Counting the bound states of a Hulthén potential with exponential terms

A particle in three dimensions has H = −∇² + V with V = −2/(e^r − 1) + 4e^(−r) − 10e^(−2r) (ħ²/2m = 1). How many levels E₀ < E₁ < … lie below the continuum among s states? Also enclose the highest of them.

All levels below are those among s states. On u = rψ, with u(0) = 0, H acts as −u″ + Vu. Put z = 1 − e^(−r) ∈ (0, 1), so that z′ = 1 − z and V = −2/z − 4 + 16z − 10z². The continuum starts at 0, which is also the min–max value of any level that doesn't exist.

The Hulthén potential V₀ = −3/z has levels eₙ = −(3 + (n + 1)²)²/(2n + 2)² while (n + 1)² < 3, and a continuum from −3. Since
  z(V − V₀ − 3) = 1 − 7z + 16z² − 10z³ = (1 − z)[9(z − 1/3)² + z²] ≥ 0
min–max gives E₁ ≥ −3 + 3 = 0. So there is at most one level among s states.

The state u = z e^(−ar) has ⟨zⁿ⁺¹⟩/⟨zⁿ⟩ = (n + 3)/(2a + n + 3), and kinetic energy a(a + 1). So ⟨H⟩ = a(a + 1) − 2(a + 1) − 4 + 48/(2a + 3) − 60/((a + 2)(2a + 3)), which has a minimum near a = 0.948, and a = 1 gives E₀ ≤ 2 − 4 − 4 + 48/5 − 4 = −2/5 = −0.4. That is below 0, so the count among s states is exactly one.

For real W(r), integrating ‖u′ + Wu‖² by parts gives H = A†A + U, with A = d/dr + W and U = V + W′ − W² (it is enough to treat u that vanish near r = 0). As A†A ≥ 0, E₀ ≥ inf U, and a number lies under U if the difference can be written with no negative term. With W = a/z + b, U = −(a² + a)/z² + (−2ab + a − 2)/z − b² − 4 + 16z − 10z², and inf U is largest near a = −1.00 and b = 1.95. For W = 2 − 1/z,
  W′ = 1/z² − 1/z and W² = 1/z² − 4/z + 4
  U = 1/z − 8 + 16z − 10z²
  z(U + 1) = 1 − 7z + 16z² − 10z³ = (1 − z)[9(z − 1/3)² + z²] ≥ 0
so E₀ ≥ −1.

So −1.000 ≤ E₀ ≤ −0.400, a gap of 147% of its binding energy. Numerically (uncertified) E₀ ≈ −0.4095. On the same scale the lower bound misses it by 144%, and the upper by 2.3%.